Ground-space overlaps and the gap of a 5-state chain with a matrix-product ground state

On an infinite chain with the states |0⟩, |1⟩, |2⟩, |3⟩, |4⟩, Ω has amplitudes ⋯A(s₁)A(s₂)⋯, where
A(0) = [[0,0,2], [−2,0,0], [0,1,0]]
A(1) = [[0,1,0], [0,0,−1], [−1,0,0]]
A(2) = [[1,0,0], [0,2,0], [0,0,2]]
A(3) = [[2,0,0], [0,−1,0], [0,0,2]]
A(4) = [[0,0,2], [2,0,0], [0,2,0]]
In H = Σhᵢ, each h projects 2 adjacent sites on the kernel of their density matrix in Ω. Bound the bulk gap Δ.

All bounds are rounded outwards (lower ones down, upper ones up). Percentages come from the printed bounds.

The entries of A(s₁)A(s₂) give the 2-site states that occur in Ω:
(1,1): −2|01⟩ − 2|10⟩ + 2|14⟩ + |22⟩ + 2|23⟩ + 2|32⟩ + 4|33⟩ − 2|41⟩
(1,2): 2|00⟩ + 4|04⟩ + 2|12⟩ − |13⟩ + |21⟩ + 2|31⟩ + 2|40⟩ + 4|44⟩
(1,3): 4|02⟩ + 4|03⟩ − |11⟩ + 2|20⟩ + 2|24⟩ + 4|30⟩ + 4|34⟩ + 4|42⟩ + 4|43⟩
(2,1): −2|02⟩ − 4|03⟩ + |11⟩ − 4|20⟩ + 4|24⟩ + 2|30⟩ − 2|34⟩ + 2|42⟩ + 4|43⟩
(2,2): −2|01⟩ − |10⟩ − 2|14⟩ + 4|22⟩ − 2|23⟩ − 2|32⟩ + |33⟩ + 2|41⟩
(2,3): −4|00⟩ − 4|04⟩ − 2|12⟩ − 2|13⟩ − 2|21⟩ + |31⟩ + 4|40⟩ + 4|44⟩
(3,1): −2|00⟩ + 2|04⟩ − |12⟩ − 2|13⟩ − 2|21⟩ − 2|31⟩ − 4|40⟩ + 4|44⟩
(3,2): 2|02⟩ − |03⟩ − |11⟩ + 2|20⟩ + 4|24⟩ + 2|30⟩ + 4|34⟩ + 4|42⟩ − 2|43⟩
(3,3): −|01⟩ − 2|10⟩ − 2|14⟩ + 4|22⟩ + 4|23⟩ + 4|32⟩ + 4|33⟩ − 2|41⟩
They span 9 of 25 dimensions. Products of length 2 span all 3×3 matrices and 3 sites have exactly 9 zero-energy states. So on any longer stretch those differ only by their end indices, and Ω is the infinite chain's only one.

Lower bounds. Let εₘ be the least nonzero level of m consecutive terms with open ends. Terms more than 1 apart commute, so their products are ≥ 0, and ‖h‖ ≤ 1. Squaring the block and adding its translates, as Knabe did, then gives Δ ≥ (mεₘ − 1)/(m − 1), which no length below makes positive. A semidefinite program also finds a γ for which H² − γH splits into positive m-term pieces and positive distant products, so Δ ≥ γ.
m | largest matrix | εₘ ≥ | unknowns in the program | γ | seconds
2 | 42 | 0.0738 | 51 | fails (≈ −0.50) | 0.07
3 | 209 | 0.0646 | 2301 | 0.0117 | 7

The transfer map E(X) = ΣA(s)XA(s)ᵀ is [[5,1,8], [8,5,1], [1,5,8]] on X₁₁,X₂₂,X₃₃ and [[0,−1,0], [2,2,1], [−1,6,6]] on X₁₂,X₂₃,X₃₁ (likewise transposed). From (x − 14)(x² − 4x + 28)(x³ − 8x² + 8x − 13)² = 0 its top eigenvalue is λ = 14, with left eigenvector L = diag(49, 46, 73) and right R = diag(1, 1, 1). The next in modulus is 7.13, so the correlation length is 1.48.

Inner products of n-site ground states are entries of Eⁿ, here block by block:
E²: [[41,50,105], [81,38,77], [53,66,77]]; [[−2,−2,−1], [3,8,8], [6,49,42]]
E³: [[710,816,1218], [786,656,1302], [870,768,1106]]; [[−3,−8,−8], [8,61,56], [56,344,301]]
They fix δ = ‖G_XY G_YZ − G_XYZ‖, where G projects on the zero-energy states of adjacent stretches X, Y, Z. Following Fannes, Nachtergaele and Werner, cover the chain by blocks XY of m terms, s = |X| = |Z| sites apart. Each is at least εₘ(1 − G), and those projectors add up to an operator with gap at least 1 − 2δ. Averaging over the s placements gives Δ ≥ (s/m)εₘ(1 − 2δ):
2+1+2 sites: δ ≤ 0.804, no bound
2+2+2 sites: δ ≤ 0.448, Δ ≥ (2/3)·0.0646·0.104 ≥ 0.00447
Nachtergaele's martingale method instead sorts an excitation by the leftmost site Z at which it leaves the ground space. If YZ has n sites and m terms, X is infinite and δ√n < 1, then Δ ≥ εₘ(1 − δ√n)²/m:
∞+2+1 sites: δ ≤ 0.402, δ√3 ≤ 0.697, Δ ≥ 0.0738·0.303²/2 ≥ 0.00338
∞+3+1 sites: δ ≤ 0.197, δ√4 ≤ 0.394, Δ ≥ 0.0646·0.606²/3 ≥ 0.00790

One site has density matrix [[453,0,0,0,158], [0,168,0,0,0], [0,0,525,298,0], [0,0,298,534,0], [158,0,0,0,672]]/2352. A single mode Σₓe^(ikx)(Oₓ − ⟨O⟩)Ω is orthogonal to Ω, so Δ is at most its energy f/S, where f and S are the Fourier sums over all x of ⟨O₀†HOₓ⟩ and of the connected Cₓ = ⟨O₀†Oₓ⟩. Cₓ and S come from unrounded values. The 9 best distinct bounds from the |s⟩⟨t|, with k the best multiple of π/2 or π/3 for each O:
O | ⟨O⟩ | C₀, C₁, C₂ | f | k | S | Δ ≤
|0⟩⟨1| | 0 | 1/14, 31/2352, 0.00452 | 0.0786 − 0.000464 cos k | 0 | 97/840 | 0.677
|0⟩⟨3| | 0 | 89/392, 45/5488, 3/392 | 0.2339 − 0.05885 cos k | 0 | 0.2717 | 0.645
|2⟩⟨1| | 0 | 1/14, 107/8232, 0.00675 | 0.089822 + 0.0038252 cos k | 0 | 0.12374 | 0.757
|3⟩⟨0| | 0 | 151/784, 45/5488, 3/392 | 0.2087 − 0.04581 cos k | 0 | 0.2372 | 0.687
|3⟩⟨1| | 0 | 1/14, 17/5488, 0.00691 | 0.07750 − 0.01984 cos k | 0 | 0.1082 | 0.533
|4⟩⟨0| | 79/1176 | 0.188, −0.0327, −0.0129 | 0.1506 − 0.03626 cos k | π/2 | 0.2183 | 0.690
|4⟩⟨1| | 0 | 1/14, −11/4116, −19/8232 | 0.05496 − 0.009026 cos k | π/3 | 0.07076 | 0.713
|4⟩⟨2| | 0 | 25/112, 241/4116, 0.0183 | 0.1723 + 0.002767 cos k | 0 | 0.4115 | 0.426
|4⟩⟨3| | 0 | 89/392, −1/196, 0.00807 | 0.1732 − 0.04543 cos k | 0 | 0.2498 | 0.512
Optimizing a plane wave of one tensor that replaces the A's on 1, 2, 3 sites (36, 180, 900 parameters, 7 s) gives Δ ≤ 0.0616, 0.0512, 0.0500 at k = 0.

So 0.0117 ≤ Δ ≤ 0.0500, a width of 77% of the upper bound. Overlapping blocks reach 8.9% of the upper bound, and the martingale method 16%.